A sum of squares for free fermions on a graph of eight sites and eight bonds

The c are fermion operators, and n = c†c. There are N particles. Enclose the lowest eigenvalue E₀ of
  (a) H = n₅ + n₈ − (2c†₁c₂ + c†₂c₃ + c†₂c₄ + c†₃c₅ + 2c†₄c₆ + c†₄c₇ + c†₅c₈ + c†₇c₈ + h.c.); N = 4
  (b) H = −(3c†₁c₂ + c†₂c₃ + 3c†₂c₄ + c†₃c₅ + 3c†₄c₆ + c†₄c₇ + 3c†₅c₈ + c†₇c₈ + h.c.); N = 4

Bounds are rounded outwards (lower ones down, upper ones up). Unless stated otherwise, percentages come from the rounded numbers as printed.

(a) The aim is to write the energy as a constant plus squares A†A, whose means cannot be negative. H is unchanged by complex conjugation and the site permutation (1 6)(2 4)(3 7)(5 8). Average the ground state over the group that these generate, and write ≃ between operators that then have equal means. Then H ≃ 2n₅ − 8c†₁c₂ − 4c†₂c₃ − 2c†₂c₄ − 4c†₃c₅ − 2c†₅c₈. Take
  A₁ = 2c₃ − 3c₅ + c₈
    A₁†A₁ = 4n₃ + 9n₅ + n₈ − (6c†₃c₅ − 2c†₃c₈ + 3c†₅c₈ + h.c.) ≃ 4n₃ + 10n₅ − 12c†₃c₅ + 4c†₃c₈ − 6c†₅c₈
  A₂ = c₂ − 4c₄ + 4c₆ + 2c₇
    A₂†A₂ = n₂ + 16n₄ + 16n₆ + 4n₇ − (4c†₂c₄ − 4c†₂c₆ − 2c†₂c₇ + 16c†₄c₆ + 8c†₄c₇ − 8c†₆c₇ + h.c.) ≃ 16n₁ + 17n₂ + 4n₃ − 32c†₁c₂ + 16c†₁c₃ + 8c†₁c₄ − 16c†₂c₃ − 8c†₂c₄ + 4c†₂c₇
  A₃ = c†₅ + 2c†₇ + c†₈
    A₃†A₃ = 6 − n₅ − 4n₇ − n₈ − (2c†₅c₇ + c†₅c₈ + 2c†₇c₈ + h.c.) ≃ 6 − 4n₃ − 2n₅ − 4c†₃c₅ − 4c†₃c₈ − 2c†₅c₈
  A₄ = c†₂ + 4c†₄ + 4c†₆ + 2c†₇
    A₄†A₄ = 37 − n₂ − 16n₄ − 16n₆ − 4n₇ − (4c†₂c₄ + 4c†₂c₆ + 2c†₂c₇ + 16c†₄c₆ + 8c†₄c₇ + 8c†₆c₇ + h.c.) ≃ 37 − 16n₁ − 17n₂ − 4n₃ − 32c†₁c₂ − 16c†₁c₃ − 8c†₁c₄ − 16c†₂c₃ − 8c†₂c₄ − 4c†₂c₇
Let W = 2A₁†A₁ + A₂†A₂ + 2A₃†A₃ + A₄†A₄, and compare it with the energy term by term:
operator | coefficient in W | in 8H
c†₁c₂ | −32 − 32 = −64 | −64
c†₂c₃ | −16 − 16 = −32 | −32
c†₂c₄ | −8 − 8 = −16 | −16
c†₃c₅ | 2·(−12) + 2·(−4) = −32 | −32
c†₅c₈ | 2·(−6) + 2·(−2) = −16 | −16
n₅ | 2·10 + 2·(−2) = 16 | 16
n₃ | 2·4 + 4 + 2·(−4) − 4 = 0 | 0
c†₃c₈ | 2·4 + 2·(−4) = 0 | 0
n₂ | 17 − 17 = 0 | 0
c†₁c₄ | 8 − 8 = 0 | 0
c†₂c₇ | 4 − 4 = 0 | 0
n₁ | 16 − 16 = 0 | 0
c†₁c₃ | 16 − 16 = 0 | 0
1 | 2·6 + 37 = 49 | 0
So 8H ≃ W − 49. As ⟨W⟩ ≥ 0, E₀ ≥ −49/8 = −6.125.

For an upper bound, take the product (unnormalized; a ket lists its sites' occupations, and its own creation operators stand in the order of those sites):
  2|1100⟩ + 5|1010⟩ + 3|1001⟩ + 5|0110⟩ + 3|0101⟩ + |0011⟩ on sites 1, 2, 3 and 5, with ⟨c†₁c₂⟩ = 34/73, ⟨c†₂c₃⟩ = 13/73, ⟨c†₃c₅⟩ = 30/73, ⟨n₅⟩ = 19/73
  2|1100⟩ − 5|1010⟩ − 3|1001⟩ − 5|0110⟩ − 3|0101⟩ − |0011⟩ on sites 4, 6, 7 and 8, with ⟨c†₄c₆⟩ = 34/73, ⟨c†₄c₇⟩ = 13/73, ⟨c†₇c₈⟩ = 30/73, ⟨n₈⟩ = 19/73
The blocks are created one after another. Between two of them, hopping has mean 0, and densities are independent. This gives −8·(34/73) − 4·(13/73) − 4·(30/73) = −444/73 from the hopping and 2·(19/73) = 38/73 from the site terms. So ⟨H⟩ = −406/73 ≤ −5.5616.

Hence −6.125 ≤ E₀ ≤ −5.5616, a gap of 9.3% of the energy that the trial state gains by hopping (6.082). Numerically (uncertified) E₀ ≈ −5.8806, so the upper bound has 57% of the slack. Of the unrounded lower bound's slack in the ground state, in shares rounded to add up, the squares in turn hold 20%, 16%, 48%, 16%.

(b) Average as before. Then H ≃ −12c†₁c₂ − 4c†₂c₃ − 6c†₂c₄ − 4c†₃c₅ − 6c†₅c₈. Take
  A₁ = 2c₃ − 4c₅ + 3c₈
    A₁†A₁ = 4n₃ + 16n₅ + 9n₈ − (8c†₃c₅ − 6c†₃c₈ + 12c†₅c₈ + h.c.) ≃ 4n₃ + 25n₅ − 16c†₃c₅ + 12c†₃c₈ − 24c†₅c₈
  A₂ = 6c₁ − 8c₂ + 2c₃ + 3c₄
    A₂†A₂ = 36n₁ + 64n₂ + 4n₃ + 9n₄ − (48c†₁c₂ − 12c†₁c₃ − 18c†₁c₄ + 16c†₂c₃ + 24c†₂c₄ − 6c†₃c₄ + h.c.) ≃ 36n₁ + 73n₂ + 4n₃ − 96c†₁c₂ + 24c†₁c₃ + 36c†₁c₄ − 32c†₂c₃ − 48c†₂c₄ + 12c†₂c₇
  A₃ = 3c†₅ + 2c†₇ + 4c†₈
    A₃†A₃ = 29 − 9n₅ − 4n₇ − 16n₈ − (6c†₅c₇ + 12c†₅c₈ + 8c†₇c₈ + h.c.) ≃ 29 − 4n₃ − 25n₅ − 16c†₃c₅ − 12c†₃c₈ − 24c†₅c₈
  A₄ = 3c†₂ + 8c†₄ + 6c†₆ + 2c†₇
    A₄†A₄ = 113 − 9n₂ − 64n₄ − 36n₆ − 4n₇ − (24c†₂c₄ + 18c†₂c₆ + 6c†₂c₇ + 48c†₄c₆ + 16c†₄c₇ + 12c†₆c₇ + h.c.) ≃ 113 − 36n₁ − 73n₂ − 4n₃ − 96c†₁c₂ − 24c†₁c₃ − 36c†₁c₄ − 32c†₂c₃ − 48c†₂c₄ − 12c†₂c₇
Let W = 2A₁†A₁ + A₂†A₂ + 2A₃†A₃ + A₄†A₄:
operator | in W | in 16H
c†₁c₂ | −96 − 96 = −192 | −192
c†₂c₃ | −32 − 32 = −64 | −64
c†₂c₄ | −48 − 48 = −96 | −96
c†₃c₅ | 2·(−16) + 2·(−16) = −64 | −64
c†₅c₈ | 2·(−24) + 2·(−24) = −96 | −96
n₃ | 2·4 + 4 + 2·(−4) − 4 = 0 | 0
c†₃c₈ | 2·12 + 2·(−12) = 0 | 0
n₅ | 2·25 + 2·(−25) = 0 | 0
n₁ | 36 − 36 = 0 | 0
c†₁c₃ | 24 − 24 = 0 | 0
c†₁c₄ | 36 − 36 = 0 | 0
n₂ | 73 − 73 = 0 | 0
c†₂c₇ | 12 − 12 = 0 | 0
1 | 2·29 + 113 = 171 | 0
So 16H ≃ W − 171. Thus E₀ ≥ −171/16 = −10.6875.

For an upper bound, take the product:
  3|1100⟩ + 7|1010⟩ + 6|1001⟩ + 6|0110⟩ + 7|0101⟩ + 3|0011⟩ on sites 1, 2, 4 and 6, with ⟨c†₁c₂⟩ = ⟨c†₄c₆⟩ = 21/47, ⟨c†₂c₄⟩ = 21/94
  4|1100⟩ + 3|1010⟩ + 5|1001⟩ + 5|0110⟩ + 3|0101⟩ − 4|0011⟩ on sites 3, 5, 7 and 8, with ⟨c†₃c₅⟩ = ⟨c†₇c₈⟩ = 3/10, ⟨c†₅c₈⟩ = 2/5
This gives −12·(21/47) − 6·(21/94) − 4·(3/10) − 6·(2/5) = −2421/235 from the hopping. So ⟨H⟩ = −2421/235 ≤ −10.3021.

Hence −10.6875 ≤ E₀ ≤ −10.3021, a gap of 3.7% of the energy that the trial state gains by hopping (10.302). Numerically E₀ ≈ −10.5754, so the upper bound has 71% of the slack. The squares hold 18%, 32%, 18%, 32%.